Exactly solvable pieces for the spin-1 Heisenberg model on the diamond-decorated simple cubic lattice, J = (1, 1)

Spins 1 sit on the infinite simple cubic lattice with every bond replaced by a bonded pair of sites, each joined to both its ends. Its 3D cell has seven sites (A, B1 to B6), and B1(0,1,0) is B1 shifted by (0,1,0) cells. Each cell's 15 bonds form two symmetry classes:
class 1, J₁ = 1: A–B1, A–B1(0,1,0), A–B2, A–B2(0,1,0), A–B3, A–B3(−1,0,0), A–B4, A–B4(−1,0,0), A–B5, A–B5(0,0,1), A–B6, A–B6(0,0,1) (making a connected net)
class 2, J₂ = 1: B1–B2, B3–B4, B5–B6 (making dimers)
H = Σ J Sᵢ·Sⱼ counts each bond once, with ħ = 1. Bound the ground-state energy per site, e.

Decimal bounds are rounded outwards (lower ones down, upper ones up). Gaps and percentages come from the printed numbers.

Let cₖ be the mean of ⟨S·S⟩ over class k. The classes have 12/7 and 3/7 bonds per site, so e = (12/7)c₁ + (3/7)c₂. An operator inequality on a small piece, averaged over its symmetry copies, constrains c₁ and c₂ in any state. Minimizing e under such constraints gives a lower bound. A piece's sites are numbered as listed, and a sum of spins shares its letter with its quantum number.

Single bonds allow −2 ≤ c₁, c₂ ≤ 1, so e ≥ −30/7, with the optimum c = (−2, −2).

Stars.
(a) On the three-arm star {B1, A, B2, A(0,−1,0)}, K = S₂+S₃+S₄ and T = S₁+K give S₁·K = (1/2)T(T+1) − (1/2)K(K+1) − 1, with minimum −4 at (K, T) = (3, 2) (next −3 at (2, 1), then −2 at (1, 0)). Its bonds 1–2, 1–4 (class 1) and 1–3 (class 2) give 2c₁ + c₂ ≥ −4, which the last optimum's −6 violates.
(b) On the twelve-arm star {A, B1, B2, B3, B4, B5, B6, B1(0,1,0), B2(0,1,0), B3(−1,0,0), B4(−1,0,0), B5(0,0,1), B6(0,0,1)}, K = S₂+…+S₁₃ and T = S₁+K give S₁·K = (1/2)T(T+1) − (1/2)K(K+1) − 1, with minimum −13 at (K, T) = (12, 11) (next −12 at (11, 10), then −11 at (10, 9)). Its twelve bonds of class 1 give 12c₁ ≥ −13, which the last optimum's −24 violates.
By (a) and (b), e = (3/7)(2c₁ + c₂) + (1/14)(12c₁) ≥ −12/7 − 13/14 = −37/14, now at c = (−13/12, −11/6).

Simplices.
(c) On the triangle {A, B1, B2}, T = S₁+S₂+S₃ gives S₁·S₂ + S₁·S₃ + S₂·S₃ = (1/2)T(T+1) − 3, with minimum −3 at T = 0 (next −2 at 1, then 0 at 2). Its bonds 1–2, 1–3 (class 1) and 2–3 (class 2) give 2c₁ + c₂ ≥ −3, which the last optimum's −4 violates.
By (b) and (c), e = (1/14)(12c₁) + (3/7)(2c₁ + c₂) ≥ −13/14 − 9/7 = −31/14, now at c = (−13/12, −5/6).

Complete multipartite pieces.
(d) On the square {A, A(1,0,0), B3, B4} (opposite corners first), K = S₁+S₂, L = S₃+S₄ and T = K+L give K·L = (1/2)T(T+1) − (1/2)L(L+1) − (1/2)K(K+1), with minimum −6 at (K, L, T) = (2, 2, 0) (next −5 at (2, 2, 1)). Its four bonds of class 1 give 4c₁ ≥ −6, which the last optimum's −13/3 satisfies.
They gain nothing, as c = (−13/12, −5/6) still satisfies the one inequality kept for these pieces.

Pieces with weighted inner bonds.
(e) On the bow tie {A, B1, B2, B3, B4}, K = S₂+S₃, L = S₄+S₅, M = K+L and T = S₁+M give 2S₁·M + S₄·S₅ + S₂·S₃ = T(T+1) − M(M+1) + (1/2)L(L+1) + (1/2)K(K+1) − 6, with minimum −8 at (K, L, M, T) = (1, 1, 2, 1), (1, 2, 3, 2) and (2, 2, 4, 3) (next −7 at (0, 1, 1, 0) and (0, 2, 2, 1)), up to swapping like groups of sites. Its bonds 1–2, 1–3, 1–4, 1–5 (class 1) and 2–3, 4–5 (class 2), counted with their weights, give 8c₁ + 2c₂ ≥ −8, which the last optimum's −31/3 violates.
By (e), e = (3/14)(8c₁ + 2c₂) ≥ −12/7, now at c = (−3/4, −1).

Trial states give upper bounds.
Put B1, B2, B3, B4, B5 and B6 down and A up in every cell. Then 12 of 12 and 0 of 3 bonds are antiparallel, so c = (−1, 1) and e ≤ −9/7 < −1.2857.
On each antiparallel bond, with i up and j down, now apply exp(−2iθ SˣᵢSʸⱼ), and write s = sin θ, u = cos θ. These gates commute, and a partner of spin S shortens a site's mean spin by u^(2S). Summing 2S over a site's partners gives m = 24 (A) and 4 (B1, B2, B3, B4, B5, B6). With g = uᵐ⁻¹, a gated bond's ⟨S·S⟩ is multiplied by gᵢgⱼ + s(gᵢ + gⱼ), and any other's by u^(2S) for each partner that its ends don't share:
  c₁ = −u²⁶ − su³ − su²³
  c₂ = 1
At s = 0.07, c ≈ (−1.07378, 1) and e ≤ −1.4121.
Or isolate the braced square {B5(0,0,1), B6(0,0,1), A, A(0,0,1)} and the bonds {B1, B2}, {B3, B4}, {B5, B6}, {B1(0,0,1), B2(0,0,1)} and {B3(0,0,1), B4(0,0,1)}, repeated by (1,0,0), (0,1,1) and (0,1,−1). Rotation-averaged ground states make all other bonds vanish. On {B5(0,0,1), B6(0,0,1), A, A(0,0,1)}, K = S₃+S₄ and T = S₁+S₂+K give S₁·S₂ + S₁·K + S₂·K = (1/2)T(T+1) − (1/2)K(K+1) − 2, with minimum −5 at (K, T) = (2, 0). So e ≤ (−5 − 5 × 2)/14 = −15/14 < −1.0714.

Each row keeps the pieces above it, except in the last column. Gaps run from the exact fractions above to the −1.4121 of the gated state, relative to its magnitude.
pieces added | inequalities kept for these pieces (the strongest for each left side) | e ≥ | gap | e ≥ from these and single bonds
single bonds | 4 | −4.2858 | 203% | −4.2858
stars | 3 | −2.6429 | 87% | −2.6429
simplices | 1 | −2.2143 | 57% | −3.0000
complete multipartite pieces | 1 | −2.2143 | 57% | −3.4286
pieces with weighted inner bonds | 20 | −1.7143 | 21% | −1.7143
The last column also rests on:
  for simplices, e = (6/7)c₁ + (3/7)(2c₁ + c₂) ≥ −12/7 − 9/7 = −3
  for complete multipartite pieces, e = (3/7)c₂ + (3/7)(4c₁) ≥ −6/7 − 18/7 = −24/7
Of the inequalities kept in all rows together, 20 aren't printed above, as no bound in the table needs them.

So −1.7143 ≤ e ≤ −1.4121. With e ≤ −1.4121, the inequalities above force −1.084 ≤ c₁ ≤ −0.323.

Varying J₂ alone also uses:
  4c₁ + 3c₂ ≥ −6, from weights 3 (3–4) and 1 (1–3, 1–4, 2–3, 2–4) on the braced square {A, A(1,0,0), B3, B4}
The bound is then a broken line:
J₂ | optimal c | e ≥
0 to 1 | (−13/12, 1/3) | −13/7 + (1/7)J₂
1 to 2 | (−3/4, −1) | −9/7 − (3/7)J₂